Two spin-½ fermions on a ring with two barriers

Two spin-½ fermions (ħ = m = 1) move in the continuum on a ring of circumference 6, with −3 ≤ x ≤ 3, in the potential v(x) = χ[−1.5, −0.5] + 2χ[0.75, 1.25], where χ is 1 on its interval and 0 elsewhere. They have the Rydberg-dressed repulsion w(r) = 2/[1 + (r/2)⁶] along the chord r = (6/π)|sin(πΔx/6)|. E is the lowest singlet without flux. What does a flux Φ of half a quantum do?

Bounds, including those on w and one-particle levels, are rounded outwards (lower ones down, upper ones up). Tabulated gaps come from the printed numbers.

The lowest one-particle levels are:
Φ | orbital | free wavenumber | energy to first order in v | certified at least
0 | 1 | 0 | 0 + 0.333 | 0.206
0 | 2, 3 | ±(1/3)π | 0.548 + 0.333 ± 0.150 | 0.783, 0.913
0 | 4, 5 | ±(2/3)π | 2.193 + 0.333 ± 0.119 | 2.408, 2.702
½ | 1, 2 | ±(1/6)π | 0.137 + 0.333 ± 0.162 | 0.242, 0.560
Dropping w gives E ≥ 2 × 0.206 = 0.412, and w ≥ w(6/π) ≥ 1.137 raises that to 1.549.

A preliminary trial state gives E ≤ 2.1. Bazley's inequality w ≥ P[P(w + c)⁻¹P]⁻¹P − c holds for any projection P and shift c > 0. If P keeps the orbital products with energy under the cutoff 2.1 + c, all others stay at or above 2.1, and a finite matrix gives the bound. For the orbitals (1,1) alone, ⟨w⟩ ≈ 1.796 would become 1/0.20933 − 3 ≈ 1.777 at c = 3. The cutoff 5.1 keeps 13 singlets and gives 2.099. The final trial state's main configurations in the first eight orbitals have these uncertified weights.
orbitals | energy | in that matrix's lowest state | in the final trial state
(1,1) | 2 × 0.206 = 0.412 | 0.8435 | 0.8434
(1,2) | 0.206 + 0.783 = 0.989 | 0.1151 | 0.1151
(2,2) | 2 × 0.783 = 1.566 | 0.0225 | 0.0224
(3,3) | 2 × 0.913 = 1.826 | 0.0177 | 0.0177
(4,4) | 2 × 2.408 = 4.816 | 0.0004 | 0.0004
(2,4) | 0.783 + 2.408 = 3.191 | 0.0004 | 0.0004
(3,5) | 0.913 + 2.702 = 3.615 | 0.0003 | 0.0003
all others | – | 0.0001 | 0.0003

Rayleigh–Ritz gives upper bounds, and gaps are relative to w's effect, 1.69.
c | cutoff | states | lower | upper | gap | time
3 | 5.1 | 13 | 2.0990 | 2.1007 | 0.10% | 40 ms
10 | 12.1 | 38 | 2.099189 | 2.099245 | 0.0033% | 40 ms
30 | 32.1 | 94 | 2.099190 | 2.099242 | 0.0031% | 50 ms
At the fixed cutoff 12.1, c = 0.5 gives 2.099167, c = 5 gives 2.099185, c = 10 gives 2.099189 and c = 11 gives only the omitted states' 12.1 − 11 = 1.1. Altogether 2.099190 ≤ E ≤ 2.099242. Even without w, the enclosures of the orbital energies would leave a gap of 3.2×10⁻⁵.

The same method encloses the other states.
state | bound without w | main orbitals and weight | lower | upper | minus E
lowest triplet at Φ = 0 | 0.989 | (1,2), 99% | 2.391644 | 2.391693 | [0.292402, 0.292503]
lowest singlet at Φ = ½ | 0.484 | (1,1), 94% | 2.312488 | 2.312520 | [0.213246, 0.213330]
lowest triplet at Φ = ½ | 0.802 | (1,2), 98% | 2.237614 | 2.237671 | [0.138372, 0.138481]
The flux raises the ground state by between 0.138372 and 0.138481. The ground state is a singlet at Φ = 0 and a triplet at Φ = ½.

Other repulsions give:
w | ground state at Φ = 0 | at Φ = ½ | shift
0.2/[1 + (r/2)⁶] | singlet [0.59182, 0.59186] | singlet [0.67267, 0.67270] | [0.08081, 0.08088]
0.5/[1 + (r/2)⁶] | singlet [0.85628, 0.85633] | singlet [0.95223, 0.95226] | [0.09590, 0.09598]
1/[1 + (r/2)⁶] | singlet [1.28616, 1.28621] | singlet [1.41360, 1.41363] | [0.12739, 0.12747]
3/[1 + (r/2)⁶] | singlet [2.85413, 2.85419] | triplet [2.93111, 2.93117] | [0.07692, 0.07704]